Temple's inequality by Wick ordering in two dimensions

(a) A particle in two dimensions has H = −∇² + V with V = x⁴/10 + x²y² + 2y⁴ + x² + y² (ħ²/2m = 1). E₀ is its lowest energy. Enclose E₀ from the mean and variance of H in a Gaussian.
(b) As in (a), with V = x⁴/4 + x²y² + 2y⁴ + x² + y².
(c) As in (a), with V = 2x⁴ + x²y² + 2y⁴ + x² + y².

Bounds are rounded outwards (lower ones down, upper ones up), and energy variances are rounded up. Gaps and percentages come from the rounded numbers as printed.

(a) The ground state is unchanged by every reversal of coordinates that keeps V; let E₁ be the next such level. With V₀ = 16x²/9 + 4y²,
  V − V₀ = (1/10)(x² + 5y²/2 − 35/9)² + (11/8)(y² − 38/99)² + x²y²/2 − 1528/891
V₀'s first such excited state is the one that grows as x² times its Gaussian, at 4/3 + 2 + 8/3 + 8/3 = 26/3, so E₁ ≥ 26/3 − 1528/891 > 69/10 = ρ. If E₁ ≥ ρ, then (H − E₀)(H − ρ) ≥ 0, so a state of mean energy η < ρ and variance σ² gives Temple's bounds η − σ²/(ρ − η) ≤ E₀ ≤ η.

If a Gaussian φ² gives x the variance α, the Wick powers :x²: = x² − α, :x³: = x³ − 3αx and :x⁴: = x⁴ − 6αx² + 3α² are orthogonal, with ⟨(:xⁿ:)²⟩ = n!αⁿ. Mixed powers are their products. In them, the constant term of Hφ/φ is η and the rest gives σ².

Take φ = e^(−x²/2 − y²), with variances (1/2, 1/4). Then
  Hφ/φ = x⁴/10 + x²y² + 2y⁴ − 3y² + 3
    = (1/10):x⁴: + :x²y²: + 2:y⁴: + (11/20):x²: + (1/2):y²: + 113/40
  σ² = (1/10)²(3/2) + (1/16) + 2²(3/32) + (11/20)²(1/2) + (1/2)²(1/8) ≤ 0.635
with 59% of that from :y⁴:. So η = 113/40 and E₀ ≥ 113/40 − 0.635/(69/10 − 113/40) = 17403/6520 > 2.669.

Take φ = e^(−5x²/8 − 9y²/8), with variances (2/5, 2/9). Then
  Hφ/φ = x⁴/10 + x²y² + 2y⁴ − 9x²/16 − 65y²/16 + 7/2
    = (1/10):x⁴: + :x²y²: + 2:y⁴: − (361/3600):x²: − (239/240):y²: + 37873/13500
  σ² = (1/10)²(384/625) + (64/2025) + 2²(128/2187) + (361/3600)²(8/25) + (239/240)²(8/81) ≤ 0.374
with 63% of that from :y⁴:. So η = 37873/13500 and E₀ ≥ 37873/13500 − 0.374/(69/10 − 37873/13500) > 2.714.

So 2.714 ≤ E₀ ≤ 2.806, a gap of 3.3% of the zero-point energy. Numerically (uncertified) E₀ ≈ 2.7781. On the same scale the lower bounds 2.669 and 2.714 miss it by 3.9% and 2.3%, and the upper bounds 2.825 and 2.806 by 1.7% and 1.0%.

(b) With V₀ = 9x²/4 + 4y²,
  V − V₀ = (1/4)(x² + 2y² − 5/2)² + (y² − 1/4)² − 13/8
V₀'s first such excited state is the one that grows as x² times its Gaussian, at 3/2 + 2 + 3 + 3 = 19/2, so E₁ ≥ 19/2 − 13/8 = 63/8 = ρ.

Take φ = e^(−x²/2 − y²), with variances (1/2, 1/4). Then
  Hφ/φ = x⁴/4 + x²y² + 2y⁴ − 3y² + 3
    = (1/4):x⁴: + :x²y²: + 2:y⁴: + :x²: + (1/2):y²: + 47/16
  σ² = (1/4)²(3/2) + (1/16) + 2²(3/32) + (1/2) + (1/2)²(1/8) ≤ 1.07
with 47% of that from :x²:. So η = 47/16 and E₀ ≥ 47/16 − 1.07/(63/8 − 47/16) = 85977/31600 > 2.720.

Take φ = e^(−5x²/8 − 9y²/8), with variances (2/5, 2/9). Then
  Hφ/φ = x⁴/4 + x²y² + 2y⁴ − 9x²/16 − 65y²/16 + 7/2
    = (1/4):x⁴: + :x²y²: + 2:y⁴: + (187/720):x²: − (239/240):y²: + 7769/2700
  σ² = (1/4)²(384/625) + (64/2025) + 2²(128/2187) + (187/720)²(8/25) + (239/240)²(8/81) ≤ 0.424
with 55% of that from :y⁴:. So η = 7769/2700 and E₀ ≥ 7769/2700 − 0.424/(63/8 − 7769/2700) > 2.792.

So 2.792 ≤ E₀ ≤ 2.878, a gap of 3.0% of the zero-point energy. Numerically (uncertified) E₀ ≈ 2.8452. On the same scale the lower bounds 2.720 and 2.792 miss it by 4.4% and 1.9%, and the upper bounds 2.938 and 2.878 by 3.3% and 1.2%.

(c) With V₀ = 4x² + 4y²,
  V − V₀ = 2(x² + y²/4 − 3/4)² + (15/8)(y² − 3/5)² − 9/5
V₀'s first such excited state is the one that grows as x² times its Gaussian, at 2 + 2 + 4 + 4 = 12, so E₁ ≥ 12 − 9/5 = 51/5 = ρ.

Take φ = e^(−x² − y²), with variances (1/4, 1/4). Then
  Hφ/φ = 2x⁴ + x²y² + 2y⁴ − 3x² − 3y² + 4
    = 2:x⁴: + :x²y²: + 2:y⁴: + (1/4):x²: + (1/4):y²: + 53/16
  σ² = 2²(3/32) + (1/64) + 2²(3/32) + (1/4)²(1/8) + (1/4)²(1/8) ≤ 0.782
with 48% of that from :x⁴:. So η = 53/16 and E₀ ≥ 53/16 − 0.782/(51/5 − 53/16) > 3.198.

So 3.198 ≤ E₀ ≤ 3.313, a gap of 3.5% of the zero-point energy. Numerically (uncertified) E₀ ≈ 3.2789. On the same scale the lower bound misses it by 2.5%, and the upper by 1.0%.